Sum-rule bounds on the Van Vleck susceptibility of PH₂⁻

PH₂⁻ lies in the yz plane, with z pointing from P along the bisector of its two equal bonds. It has P–H = 1.45 Å and ∠HPH = 91°. Ĥ is the Coulomb Hamiltonian of 8 electrons (10 more are frozen) in 8 orbitals: 4a₁² 2b₂² 5a₁² 2b₁² of Hartree–Fock (RHF) in aug-cc-pVDZ, and the 4 virtual combinations spanning their coupled response to a magnetic field along z. Its rounded integrals define a finite-basis problem, not the continuum one. Energies are in Eh, with totals counted from E(RHF) = −341.877 Eh. The Fock levels are 4a₁ −0.557 (66% on P), 2b₂ −0.261 (62% on H), 5a₁ −0.166 (77% on P), 2b₁ −0.045, v₁ 0.323, v₂ 0.496, v₃ 0.593 and v₄ 1.274. Percentages are uncertified weights of orbitals on sets of like atoms and, below, of vectors in excitations i → a of the RHF determinant (only the largest are listed).

ψ is the lowest of 468 ¹A₁ states (in C₂v). An excited state n, at ω above it, has strength s = |⟨n|L_z|ψ⟩|², with the electrons' angular momentum taken about the centre of nuclear charge. Bound ξ_zz = ½Σs/ω in atomic units, from the sums m_k = Σsωᵏ, which are expectation values in ψ, and a sharp floor under ω. Bounds are rounded outwards. Widths are taken from the printed bounds; other table entries, intermediate steps and diagnostics use unrounded values.

L_z takes ψ into 432 excited ¹A₂ states, as 37% 2b₂ → v₃, 20% 2b₁ → v₁ and 12% 5a₁ → v₄. The lowest (99% 2b₁ → v₁) has ω ≥ Δ = 0.148. Both ψ and Δ come from an untimed diagonalization, and are then verified. The sums are m₀ = 2.03789, m₁ = 1.30791, m₂ = 1.17264 and m₃ = 1.29379. Putting every ω at Δ gives Unsöld's ξ_zz ≤ ½m₀/Δ = 1.0189/0.148 ≈ 6.89. The mean is a₁ = m₁/m₀ = 0.64180, so by convexity ξ_zz ≥ 1.0189/0.64180 ≈ 1.58. With the variance b₁² = m₂/m₀ − a₁² ≈ 0.16352, the worst case is a 2×2 matrix with elements a₁, b₁ and a* that has one level at Δ. That needs a* = 0.148 + 0.16352/(0.64180 − 0.148) ≈ 0.4791, so ξ_zz ≤ 1.0189/(0.64180 − 0.16352/0.4791) ≈ 3.40. From m₃ the true element is a₂ ≈ 0.9823, and 1.0189/(0.64180 − 0.16352/0.9823) ≈ 2.14 is a lower bound again. In general the sums through m_2k fix k Lanczos steps, and ξ_zz = ½m₀/(a₁ − b₁²/(a₂ − b₂²/…)). As the derivatives of 1/ω alternate in sign, this is too low when cut off after a_k (Gauss), and too high when closed by the a* that puts a pole at Δ (Radau):
k | a_k | b_k | a* | ξ_zz ≥ | ≤ | width/middle
1 | 0.6418 | 0.4044 | 0.4791 | 1.58 | 3.40 | 73%
2 | 0.9823 | 0.4788 | 0.6036 | 2.14 | 2.76 | 25%
3 | 0.9002 | 0.5473 | 1.158 | 2.44 | 2.69 | 9.7%
4 | 1.560 | 0.7251 | 1.456 | 2.589 | 2.667 | 3.0%
5 | 2.194 | 1.004 | 1.514 | 2.632 | 2.661 | 1.1%
6 | 2.295 | 0.9673 | 1.346 | 2.647 | 2.659 | 0.45%
7 | 1.945 | 0.9529 | 1.663 | 2.6538 | 2.6578 | 0.15%
8 | 2.515 | 0.9557 | 1.220 | 2.6559 | 2.6574 | 0.056%
9 | 2.373 | 1.077 | 1.155 | 2.65653 | 2.65716 | 0.024%

The 9 steps take 2 ms. At k = 2, Gauss puts the rounded strengths 1.414 at 0.373 and 0.624 at 1.251, and Radau 0.492 at 0.148, 1.222 at 0.626 and 0.323 at 1.453. The uncertified spectrum's main lines are 0.420 at 0.149 (99% 2b₁ → v₁), 0.300 at 0.414 (97% 5a₁ → v₂) and 0.701 at 0.591 (93% 2b₂ → v₃). Radau's pole at Δ gives 60% of its bound, and the real level 53% of ξ_zz. The upper side has 16% of the unrounded slack.

For comparison, coupled Hartree–Fock with all electrons and all of aug-cc-pVDZ gives ξ_zz = 2.85 (uncertified). Adding the diamagnetic term −¼⟨Σ(x² + y²)⟩ = −10.87824 of all electrons to the last row puts the magnetizability along z, in this space and about this origin, in [−8.222, −8.221].

Changing ∠HPH from 91°, with new orbitals:
∠HPH | Δ | m₀ | a₁ | b₁ | ξ_zz at k = 1 | at k = 9
120° | 0.166 | 2.706 | 0.7512 | 0.429 | [1.80, 3.68] | [2.71437, 2.71474]
140° | 0.163 | 3.006 | 0.8018 | 0.456 | [1.87, 4.00] | [2.80115, 2.80168]
160° | 0.140 | 2.886 | 0.8578 | 0.473 | [1.68, 3.99] | [2.5496, 2.5512]

So ξ_zz is higher at 140° than at any other value shown.